He⁺ in a spherical cavity with a harmonic potential: hypervirial bounds

In atomic units, H = −½∇² − 2/r + 0.005r² acts in the 3D continuum region r < 6, with ψ = 0 at r = 6. Use moments of the density to locate E, the second level with ℓ = 2, and its force on the wall at r = R = 6, meaning −∂E/∂R at fixed potential. Levels are counted within that sector.

Bounds, including intermediate ones, are rounded outwards (lower ones down, upper ones up). Gaps come from the printed numbers.

With r = 6x and e = 72E, u = r × (radial function) obeys −u″ + Qu = eu, where Q = 6/x² − 24/x + (324/25)x². Let ∫u² dx = 1 and w = u′(1)². For g(0) = 0, the commutator with g∂ + ∂g gives ⟨Dg⟩ = g(1)w, where Dg = ½g‴ + 2(e − Q)g′ − Q′g. So
  g = x: w = 2e + 24⟨1/x⟩ − (1296/25)⟨x²⟩
  g = x²: w = 4e⟨x⟩ − 12⟨1/x⟩ + 72 − (1944/25)⟨x³⟩
  g = x³: w = 6e⟨x²⟩ − 21 + 120⟨x⟩ − (2592/25)⟨x⁴⟩
  g = x⁴: w = 8e⟨x³⟩ − 24⟨x⟩ + 168⟨x²⟩ − (648/5)⟨x⁵⟩
  g = x⁵: w = 10e⟨x⁴⟩ − 18⟨x²⟩ + 216⟨x³⟩ − (3888/25)⟨x⁶⟩
  g = x⁶: w = 12e⟨x⁵⟩ + 264⟨x⁴⟩ − (4536/25)⟨x⁷⟩
  g = x⁷: w = 14e⟨x⁶⟩ + 33⟨x⁴⟩ + 312⟨x⁵⟩ − (5184/25)⟨x⁸⟩
  g = x⁸: w = 16e⟨x⁷⟩ + 84⟨x⁵⟩ + 360⟨x⁶⟩ − (5832/25)⟨x⁹⟩
If Dg > 0 inside and g(1) ≤ 0, the two sides have opposite signs, so no level has that e. Dg is linear in e, so checking two energies excludes all between. The windows below are placed knowing the levels, from local-energy bounds.

g = x + x² − 5x³ − 493x⁴ + 2802x⁵ − 6207x⁶ + 6784x⁷ − 3675x⁸ + 792x⁹ has g(1) = 0 and
  x·Dg = e(2x + 4x² − 30x³ − 3944x⁴ + 28020x⁵ − 74484x⁶ + 94976x⁷ − 58800x⁸ + 14256x⁹) + 12 + 177x + 11232x² − (3332796/25)x³ + (15128856/25)x⁴ − (7071288/5)x⁵ + (9359004/5)x⁶ − (40880376/25)x⁷ + (36233352/25)x⁸ − (35168256/25)x⁹ + 857304x¹⁰ − (1026432/5)x¹¹.
At e = 8 that is 12 + 193x + 11264x² − (3338796/25)x³ + (14340056/25)x⁴ − (5950488/5)x⁵ + (6379644/5)x⁶ − (21885176/25)x⁷ + (24473352/25)x⁸ − (32317056/25)x⁹ + 857304x¹⁰ − (1026432/5)x¹¹, which stays above 4 on 0 < x < 1, coming closest near x = 0.67.
At e = 11 that is 12 + 199x + 11276x² − (3341046/25)x³ + (14044256/25)x⁴ − (5530188/5)x⁵ + (5262384/5)x⁶ − (14761976/25)x⁷ + (20063352/25)x⁸ − (31247856/25)x⁹ + 857304x¹⁰ − (1026432/5)x¹¹, which stays above 2 on 0 < x < 1, coming closest near x = 0.89.
This excludes 8 ≤ e ≤ 11.

g = 2x − 37x² + 366x³ − 1936x⁴ + 5591x⁵ − 9145x⁶ + 8481x⁷ − 4165x⁸ + 843x⁹ has g(1) = 0 and
  x·Dg = e(4x − 148x² + 2196x³ − 15488x⁴ + 55910x⁵ − 109740x⁶ + 118734x⁷ − 66640x⁸ + 15174x⁹) + 492 − 10350x + 90384x² − (10649742/25)x³ + (30263328/25)x⁴ − (54308847/25)x⁵ + (12735588/5)x⁶ − (55935108/25)x⁷ + (10016064/5)x⁸ − (43965504/25)x⁹ + (4858056/5)x¹⁰ − (1092528/5)x¹¹.
At e = 18 that is 492 − 10278x + 87720x² − (9661542/25)x³ + (23293728/25)x⁴ − (29149347/25)x⁵ + (2858988/5)x⁶ − (2504808/25)x⁷ + (4018464/5)x⁸ − (37137204/25)x⁹ + (4858056/5)x¹⁰ − (1092528/5)x¹¹, which stays above 0.17 on 0 < x < 1, coming closest near x = 0.64.
At e = 24 that is 492 − 10254x + 86832x² − (9332142/25)x³ + (20970528/25)x⁴ − (20762847/25)x⁵ − (433212/5)x⁶ + (15305292/25)x⁷ + (2019264/5)x⁸ − (34861104/25)x⁹ + (4858056/5)x¹⁰ − (1092528/5)x¹¹, which stays above 1.2 on 0 < x < 1, coming closest near x = 0.36.
This excludes 18 ≤ e ≤ 24.

Local-energy bounds show that the second level is the only one between e = 24 and 68, with the next Δ ≈ 62.7 higher. For each degree of g, linear programs extend chains of excluded windows inwards from those two values until the steps become small, each aimed part of the way to the known level and checked exactly. On what is left, any g with g(1) = 1 puts w between the extremes of Dg.
degree | new windows | e ≥ | e ≤ | gap/Δ | w ≥ | w ≤ | seconds
4 | 0 | 24 | 68 | 0.70 | – | – | 0.05
6 | 0 | 24 | 68 | 0.70 | – | – | 0.06
8 | 0 | 24 | 68 | 0.70 | – | – | 0.09
10 | 3 | 29 | 68 | 0.62 | – | – | 0.2
12 | 14 | 33.7 | 39.7 | 0.096 | 101 | 114 | 0.6
14 | 15 | 36.34 | 36.75 | 0.0065 | 106.45 | 107.30 | 0.7
16 | 14 | 36.478 | 36.500 | 3.5e-4 | 106.738 | 106.781 | 0.6
The best of these give 0.50663 ≤ E ≤ 0.50695, and the force w/(2R³) = w/432 lies between 0.247078 and 0.247179.

The eigenfunction has e ≈ 36.5, ⟨1/x⟩ ≈ 2.212, ⟨x⟩ ≈ 0.5641 and ⟨x²⟩ ≈ 0.3724 (uncertified), so the first relation reads w ≈ 73.0 + 53.1 − 19.3 ≈ 107.